Intermediate Hamiltonians for a harmonic trap with a soft Coulomb centre

In the continuum in three dimensions, H = −½∇² + V(r) (ħ = 1, unit mass), with V(r) = r²/2 + 2/√(1 + r²). Bound the lowest level E with ℓ = 0 and with ℓ = 1, by splitting off a solvable harmonic Hamiltonian H₀ and projecting the rest on N functions. Errors, in brackets, are relative to the kinetic energy.

Bounds are rounded outwards (lower ones down, upper ones up). Errors come from the printed numbers.

Write H = H₀ + W with W > 0. By Cauchy–Schwarz, W ≥ Σ|i⟩(B⁻¹)ᵢⱼ⟨j| for any N functions, where Bᵢⱼ = ⟨i|1/W|j⟩. Bazley takes H₀'s lowest eigenstates, so the levels are bounded below by those of an N×N matrix, but capped at the first level of H₀ that is left out. Ritz's upper bound uses ⟨i|W|j⟩ in place of B⁻¹. Integrals and eigenvalues are enclosed in interval arithmetic, and errors are measured from the middle of a validated node count's interval. The tables give that matrix's lowest eigenvalue, the cap, and the resulting bounds.

For ℓ = 0, 2.82193211 < E < 2.82193212, with a kinetic energy near 0.603, and the next level is between 4.602651 and 4.602653, with a kinetic energy near 1.60. The base potential 0.5r² leaves W = 2/√(1 + r²). H₀'s levels begin 1.5, 3.5 and 5.5, and its first two reduced radial functions are r e^(−r²/2) and (1 − 2r²/3)r e^(−r²/2). In the first, ⟨1/W⟩ ≈ 0.770404, whose inverse 1.29802 replaces ⟨W⟩ ≈ 1.36184. For N = 2, with normalized functions, B ≈ [[0.7704036, −0.1755236], [−0.1755236, 1.012291]] and B⁻¹ ≈ [[1.351408, 0.2343239], [0.2343239, 1.028488]].
N | matrix's lowest | cap | lower | Ritz | lower, next level
1 | 2.7980 | 3.5 | 2.798 (4.0%) | 2.862 (6.6%) | 3.50 (69%)
2 | 2.81928 | 5.5 | 2.8192 (0.45%) | 2.8230 (0.18%) | 4.560 (2.7%)
3 | 2.821315 | 7.5 | 2.82131 (0.10%) | 2.82207 (0.023%) | 4.5966 (0.38%)
4 | 2.821744 | 9.5 | 2.82174 (0.032%) | 2.821962 (0.0050%) | 4.6010 (0.10%)
6 | 2.8219054 | 13.5 | 2.821905 (0.0045%) | 2.8219347 (0.00043%) | 4.60245 (0.013%)

Lowering the base to 0.5r² − 3 makes W more nearly constant, but lowers the caps. In its lowest state, ⟨1/W⟩ ≈ 0.230261, whose inverse 4.34290 replaces ⟨W⟩ ≈ 4.36184. For N = 2, with normalized functions, B ≈ [[0.2302609077, −0.01438474173], [−0.01438474173, 0.2454953367]] and B⁻¹ ≈ [[4.35885518, 0.255406098], [0.255406098, 4.08836259]].
N | matrix's lowest | cap | lower | Ritz | lower, next level
1 | 2.8429 | 0.5 | 0.50 (385%) | 2.862 (6.6%) | 0.50 (256%)
2 | 2.82192643 | 2.5 | 2.500 (53%) | 2.8230 (0.18%) | 2.50 (131%)
3 | 2.8218590 | 4.5 | 2.821859 (0.012%) | 2.82207 (0.023%) | 4.50 (6.4%)
4 | 2.8219014 | 6.5 | 2.821901 (0.0052%) | 2.821962 (0.0050%) | 4.60246 (0.012%)
6 | 2.82192675 | 10.5 | 2.8219267 (0.00090%) | 2.8219347 (0.00043%) | 4.602616 (0.0023%)
The cap sets the lower bound on E at N = 1 and 2.
The lowered base gives the better lower bound on E at N = 3, 4 and 6.

For ℓ = 1, 3.61841010 < E < 3.61841011, with a kinetic energy near 1.08, and the next level is between 5.491652 and 5.491653, with a kinetic energy near 2.10. With the base 0.5r², H₀'s levels begin 2.5, 4.5 and 6.5, and its first two reduced radial functions are r²e^(−r²/2) and (1 − 2r²/5)r²e^(−r²/2). In the first, ⟨1/W⟩ ≈ 0.913718, whose inverse 1.09443 replaces ⟨W⟩ ≈ 1.14652. For N = 2, with normalized functions, B ≈ [[0.9137181, −0.1983030], [−0.1983030, 1.119741]] and B⁻¹ ≈ [[1.13818, 0.201568], [0.201568, 0.928761]].
N | matrix's lowest | cap | lower | Ritz | lower, next level
1 | 3.5944 | 4.5 | 3.594 (2.3%) | 3.647 (2.6%) | 4.50 (47%)
2 | 3.61577 | 6.5 | 3.6157 (0.25%) | 3.61931 (0.083%) | 5.451 (1.9%)
3 | 3.617816 | 8.5 | 3.61781 (0.056%) | 3.61853 (0.011%) | 5.4858 (0.28%)
4 | 3.618233 | 10.5 | 3.61823 (0.017%) | 3.618436 (0.0024%) | 5.4901 (0.074%)
6 | 3.6183859 | 14.5 | 3.618385 (0.0023%) | 3.6184124 (0.00021%) | 5.49147 (0.0087%)

Lowering the base to 0.5r² − 3 makes W more nearly constant, but lowers the caps. In its lowest state, ⟨1/W⟩ ≈ 0.242006, whose inverse 4.13213 replaces ⟨W⟩ ≈ 4.14652. For N = 2, with normalized functions, B ≈ [[0.24200600, −0.013349223], [−0.013349223, 0.25179466]] and B⁻¹ ≈ [[4.1442485, 0.21971275], [0.21971275, 3.9831385]].
N | matrix's lowest | cap | lower | Ritz | lower, next level
1 | 3.6321 | 1.5 | 1.50 (196%) | 3.647 (2.6%) | 1.50 (190%)
2 | 3.6183614 | 3.5 | 3.50 (11%) | 3.61931 (0.083%) | 3.50 (95%)
3 | 3.6183393 | 5.5 | 3.618339 (0.0066%) | 3.61853 (0.011%) | 5.49146 (0.0092%)
4 | 3.6183817 | 7.5 | 3.618381 (0.0027%) | 3.618436 (0.0024%) | 5.49147 (0.0087%)
6 | 3.61840534 | 11.5 | 3.6184053 (0.00044%) | 3.6184124 (0.00021%) | 5.491619 (0.0016%)
The cap sets the lower bound on E at N = 1 and 2.
The lowered base gives the better lower bound on E at N = 3, 4 and 6.